Bounds along a uniform stretch of CH₂⁶⁺ (isosceles triangle with apex angle 120°)

Two electrons move in the continuum around fixed nuclei: H(1) and H(2) are each a distance R from C, at an angle of 120°. In atomic units Ĥ = h₁ + h₂ + 1/r₁₂ + 12.5773…/R, with h = −∇²/2 − 1/r_H(1) − 6/r_C − 1/r_H(2), and the last term of Ĥ is the Coulomb energy among the centres. A third electron is also added, with its own h and repulsions. The point group is C2v, with H(1) at (0, 0.87, −0.38)R, C at (0, 0, 0.13)R and H(2) at (0, −0.87, −0.38)R. Enclose the lowest singlet, triplet, doublet and quartet at R = 0.6, 1 and 1.5, and the two-electron levels between those sizes.

Bounds are rounded outwards (lower ones down, upper ones up), with a²L rounded down and the tangents' coefficients up. Gaps come from the printed numbers.

Certified lower bounds on the lowest few levels of h are:

R | 1a₁ | 2a₁ | 1b₂ | 1b₁
0.6 | −21.343 | −7.500 | −7.722 | −6.860
1 | −20.004 | −6.790 | −6.770 | −6.224
1.5 | −19.338 | −6.058 | −5.984 | −5.746

The electrons' repulsion is positive, so filling those levels gives a lower bound, called bare. Bazley's bound restores part of the repulsion, by the Cauchy–Schwarz inequality 1/r₁₂ ≥ (Q r₁₂ Q)⁻¹ on a set Q of orbital pairs. Correlated Gaussians give the upper bound. If that lies below Bazley's bound ρ on the next level of the same symmetry (or a later one, if several are treated together), their residual, weighted by the inverse kinetic energy, gives a third lower bound (Temple and Lehmann). The lowest singlet has no node and so is totally symmetric, while for other spins the lower bounds are taken over every symmetry and Gaussians are tried in the likeliest. The leading configurations' weights are uncertified. These first tables omit the Coulomb energy among the centres, and give in brackets the gap to the upper bound as a share of the trial function's mean electron repulsion W.

R | lowest singlet found | W | bare | Bazley | ρ | best enclosure
0.6 | ¹A₁ (1a₁)² 99% | 3.447 | −42.686 | −39.334 (7.4%) | −27.236 | [−39.0806189, −39.0805974] (0.00062%)
1 | ¹A₁ (1a₁)² 99% | 3.437 | −40.008 | −36.655 (7.1%) | −25.413 | [−36.4116539, −36.4116403] (0.00040%)
1.5 | ¹A₁ (1a₁)² 99% | 3.439 | −38.676 | −35.316 (7.0%) | −24.125 | [−35.0739350, −35.0738973] (0.0011%)

R | lowest triplet found | W | bare | Bazley | ρ | best enclosure
0.6 | ³B₂ 1a₁ 1b₂ 99% | 1.431 | −29.065 | −27.600 (1.4%) | −24.151 | [−27.580064, −27.579921] (0.010%)
1 | ³A₁ 1a₁ 2a₁ 97% | 1.160 | −26.794 | −25.586 (0.97%) | −24.757 | [−25.575572, −25.574694] (0.076%)
1.5 | ³A₁ 1a₁ 2a₁ 94%, 1a₁ 3a₁ 3% | 1.063 | −25.396 | −24.269 (1.0%) | −23.723 | [−24.25951, −24.25828] (0.12%)

The other symmetries are above −27.45277 at R = 0.6 and above −25.464601 at 1, so ³B₂ and ³A₁ cross between those sizes.

R | lowest doublet found | W | bare | Bazley | ρ | best enclosure
0.6 | ²B₂ | 6.125 | −50.408 | −44.153 (4.8%) | −41.41 | [−44.095, −43.8590] (3.9%)
1 | ²A₁ | 5.607 | −46.798 | −41.060 (4.8%) | −40.22 | [−40.906, −40.7890] (2.1%)
1.5 | ²A₁ | 5.357 | −44.734 | −39.191 (4.9%) | −38.55 | [−39.108, −38.928] (3.4%)

R | lowest quartet found | W | bare | Bazley | ρ | best enclosure
0.6 | ⁴B₂ | 3.573 | −36.565 | −32.784 (1.3%) | −31.92 | [−32.784, −32.739] (1.3%)
1 | ⁴B₂ | 3.066 | −33.564 | −30.285 (0.89%) | −29.417 | [−30.285, −30.2577] (0.89%)
1.5 | ⁴B₂ | 2.766 | −31.380 | −28.340 (0.90%) | −27.711 | [−28.340, −28.315] (0.90%)

R | triplet − singlet with Bazley's bounds | with the best
0.6 | [11.4805974, 11.754079] | [11.5005334, 11.5006979]
1 | [10.8256403, 11.080306] | [10.8360683, 10.8369599]
1.5 | [10.8048973, 11.05772] | [10.8143873, 10.8156550]

Scaling lengths by R turns R²Ĥ into a kinetic energy plus R times a fixed potential, so for the total energy R²E is concave. At each size a, adding the centres' unrounded energy gives totals L ≤ E ≤ U. Chords of a²L bound R²E from below, and the trial function, of kinetic energy T, gives the tangent a²T + a(U − T)R from above. U is raised by 0.0001, which covers the rounding of T for R ≥ a/2.

a | singlet [L, U] | T | a²L | tangent | halfway to the next size
0.6 | [−18.1184, −18.1182] | 32.5137 | −6.5227 | 11.7050 − 30.3791R | E(0.8) ∈ [−23.8, −19.6]
1 | [−23.8344, −23.8341] | 32.3907 | −23.8344 | 32.3907 − 56.2248R | E(1.25) ∈ [−26.9, −24.2]
1.5 | [−26.6891, −26.6888] | 32.4030 | −60.0505 | 72.9068 − 88.6377R | —

a | triplet [L, U] | T | a²L | tangent | halfway to the next size
0.6 | [−6.6179, −6.6175] | 23.1092 | −2.3825 | 8.3194 − 17.8360R | E(0.8) ∈ [−12.1, −9.3]
1 | [−12.9983, −12.9972] | 22.0883 | −12.9983 | 22.0883 − 35.0855R | E(1.25) ∈ [−15.6, −13.9]
1.5 | [−15.8747, −15.8732] | 21.3328 | −35.7181 | 47.9988 − 55.8090R | —